Delsarte–Yudin and Cohn–Woo three-point bounds for 50 particles on the sphere S⁴ with the inverse-cube repulsion 1/r³

N = 50 classical particles lie on the unit sphere in ℝ⁵, and r is the chord between two. The energy E sums 1/r³ over all 1225 pairs, and E₀ is its minimum.

Bounds are rounded outwards (lower ones down, upper ones up). The percentages that pairs and triples leave or close come from the printed bounds, and shares of the slack are rounded so that they add up.

With t = x·y = 1 − r²/2, a pair has f(t) = 1/(2 − 2t)^(3/2). The zonal polynomials of S⁴ are P₁ = t, P₂ = (5t² − 1)/4, P₃ = (7t³ − 3t)/4, P₄ = (21t⁴ − 14t² + 1)/8, P₅ = (33t⁵ − 30t³ + 5t)/8, P₆ = (429t⁶ − 495t⁴ + 135t² − 5)/64, … By the addition theorem, each structure factor S_k = 1 + (1/25) Σ_pairs P_k(t) is a sum of squares. For h = Σ c_k P_k,
E = 1250 c₀ − 25 h(1) + Σ_pairs (f − h) + 25 Σ_(k≥1) c_k S_k,
so E₀ ≥ 1250 c₀ − 25 h(1) if h ≤ f and c₁, c₂, … ≥ 0.

Where should h touch f? The uniform moments are ⟨t^j⟩ = 0, 1/5, 0, 3/35, 0, 1/21, … If S₁ to S_m vanished, a particle's 49 partners would have Σ t^j = 50⟨t^j⟩ − 1 = −1, 9, −1, 23/7, −1, 29/21, … up to j = m. Rule m, the Gauss or Radau quadrature for these sums, puts w partners at each root t of a polynomial. As f's derivatives are nonnegative, its Hermite interpolant there is an h ≤ f. Each has c_k ≥ 0, and proves E₀ ≥ 25 Σ w f. The last column is the rule's own 1 + Σ w P_(m+1)(t), which no real configuration can make negative. All entries are calculated from the unrounded t and w.
m | polynomial | t (w) | f(t) | lower bound | S_(m+1)
1 | 49t + 1 | −0.020 (49) | 0.3430 | 420 | −11
2 | (t + 1)(6t − 1) | −1 (7.86), 1/6 (41.14) | 0.1250, 0.4648 | 502 | −12
3 | 11t² + t − 2 | −0.474 (23.07), 0.383 (25.93) | 0.1975, 0.7301 | 587.2 | −4.1
4 | (t + 1)(7t² − t − 1) | −1 (2.14), −0.313 (26.29), 0.456 (20.56) | 0.1250, 0.2349, 0.8814 | 614.2 | −3.4
5 | 21t³ + 7t² − 7t − 1 | −0.709 (8.67), −0.132 (23.95), 0.508 (16.38) | 0.1583, 0.2934, 1.024 | 629.20 | 0
The rule for m = 6 is the same. Rule 5 has S₇ = 4.1, S₈ = 2.1, S₉ = −1.4, S₁₀ = 0.68, S₁₁ = 1.4. Imposing S_k ≥ 0 up to k = 20 gives 630.62.

For an explicit h of degree 5, round the nodes to −0.7, −0.7, −0.1, −0.1, 0.5, 0.5 (doubled where h is tangent). Calculated unrounded and shown to 5 decimals, f's divided differences are
order 0: 0.15951, 0.15951, 0.30645, 0.30645, 1, 1
order 1: 0.14074, 0.24491, 0.41789, 1.15591, 3
order 2: 0.17362, 0.2883, 1.23003, 3.07348
order 3: 0.19114, 0.78477, 3.07243
order 4: 0.49469, 1.90638
order 5: 1.17641
h = 0.15951 + 0.14074(t + 0.7) + 0.17362(t + 0.7)² + 0.19114(t + 0.7)²(t + 0.1) + 0.49469(t + 0.7)²(t + 0.1)² + 1.17641(t + 0.7)²(t + 0.1)²(t − 0.5)
= 0.35201 + 0.49952t + 0.51915t² + 0.95912t³ + 1.78874t⁴ + 1.17641t⁵
= 0.60916 + 1.19066 P₁ + 1.36931 P₂ + 1.15919 P₃ + 0.68142 P₄ + 0.28519 P₅.
Here f − h = (t + 0.7)²(t + 0.1)²(t − 0.5)² f⁽⁶⁾(ξ)/720 ≥ 0, h(1) = 5.2949 and E₀ ≥ 629.0.

Could real particles follow rule 5? Call its shells A, B, C. The polynomials ℓ_a = Σ ℓ_ak P_k that are 1 on shell a and 0 on the others are 0.1894 − 0.5353 P₁ + 1.1406 P₂, 0.4334 − 0.5448 P₁ − 2.1679 P₂, 0.3772 + 1.0801 P₁ + 1.0273 P₂. Sums of their products would be uniform averages, so a pair in shell c, at t, would carry 50 Σ ℓ_ak ℓ_bk P_k(t)/n_k − ℓ_a(1)δ_bc − ℓ_b(1)δ_ac triangles with the other sides a and b, where n_k = 1, 5, 14 counts harmonics. The table uses the unrounded t and ℓ, and takes each triangle on one of its sides.
ab on c | Gram determinant | count
AA on A | −1.22 | −0.071
AB on A | −0.155 | 0.977
AC on A | 0.248 | 6.768
BB on A | 0.438 | 13.633
BC on A | 0.317 | 9.339
CC on A | −0.384 | 0.271
BB on B | 0.943 | 9.728
BC on B | 0.725 | 8.283
CC on B | 0.399 | 4.713
CC on C | 0.488 | 8.343
The count is negative for AA on A. The count is positive, although a negative determinant forbids the triangle, for AB on A and CC on A.

For three distinct particles x, y, z let u = x·y, v = x·z, p = y·z − uv and q = (1 − u²)(1 − v²). The zonal polynomials of the azimuths about x become Q₀ = 1, Q₁ = p, Q₂ = (4p² − q)/3, Q₃ = 2p³ − pq, Q₄ = (16p⁴ − 12p²q + q²)/5, Q₅ = (16p⁵ − 16p³q + 3pq²)/3, … Averaged over triples, M_k[i, j] = 48⟨u^i v^j Q_k⟩ + ⟨u^(i+j) (1 − u²)^k⟩ is positive semidefinite, by the same addition theorem, and the Gram determinant requires q ≥ p². A semidefinite program adds this up to total degree D, and interval arithmetic verifies its bound.
D | moments | nearest shells t (w) with w > 0.06, uncertified | lower bound | seconds
10 | 66 | −0.75 (6.1), −0.41 (7.7), −0.07 (19.6), 0.52 (15.7) | no gain | 0.9
12 | 101 | −0.75 (6), −0.43 (6.4), −0.26 (2.4), −0.06 (18.5), 0.52 (15.6) | 630.72 | 2.6
14 | 146 | …, −0.3 (7.3), −0.05 (16.5), 0.19 (0.7), 0.52 (15.2), 0.59 (0.2) | 631.02 | 3.5
16 | 203 | …, −0.41 (6.5), −0.14 (13.6), 0.04 (6.9), 0.25 (0.6), 0.52 (15) | 631.40 | 25

The best of 1000 numerical descents has, numerically, 12 kinds of site, with t from −0.95 to 0.639. Its verified energy gives 631.40 ≤ E₀ ≤ 634.58. Random positions average 1225.0, so the correlation energy (the amount that the upper bound saves) is 590.4. Pairs alone leave 0.67% of the correlation energy. Triples close 0% of that at D = 10, 2.5% at D = 12, 10.1% at D = 14 and 19.7% at D = 16, leaving 0.54%.

At D = 16 the gain over pairs (uncertified) falls to 94% without q ≥ p², 93% without M₀, 32% without M₁, 44% without M₂, 42% without M₃, 69% without M₄ and 62% without M₅. These tests don't cover the other constraints. S₁ to S₉ are 0, 0, 0, 0.0034, 0, 0.54, 3.2, 1.6, 0.13 in the relaxed optimum (where 0 means under 10⁻⁴) and 1.4×10⁻⁵, 0.00075, 0.0032, 0.015, 0.032, 0.87, 2.7, 1.5, 0.33 in the trial. On the trial, the certificate's slack comes from penalized triangles (35%), M₅ (21%), M₄ (12%), M₂ (12%), M₃ (8%) and smaller terms (12%). No pair's slack can exceed the gap, so interval bounds on it show that a ground state has every r ≥ 0.42.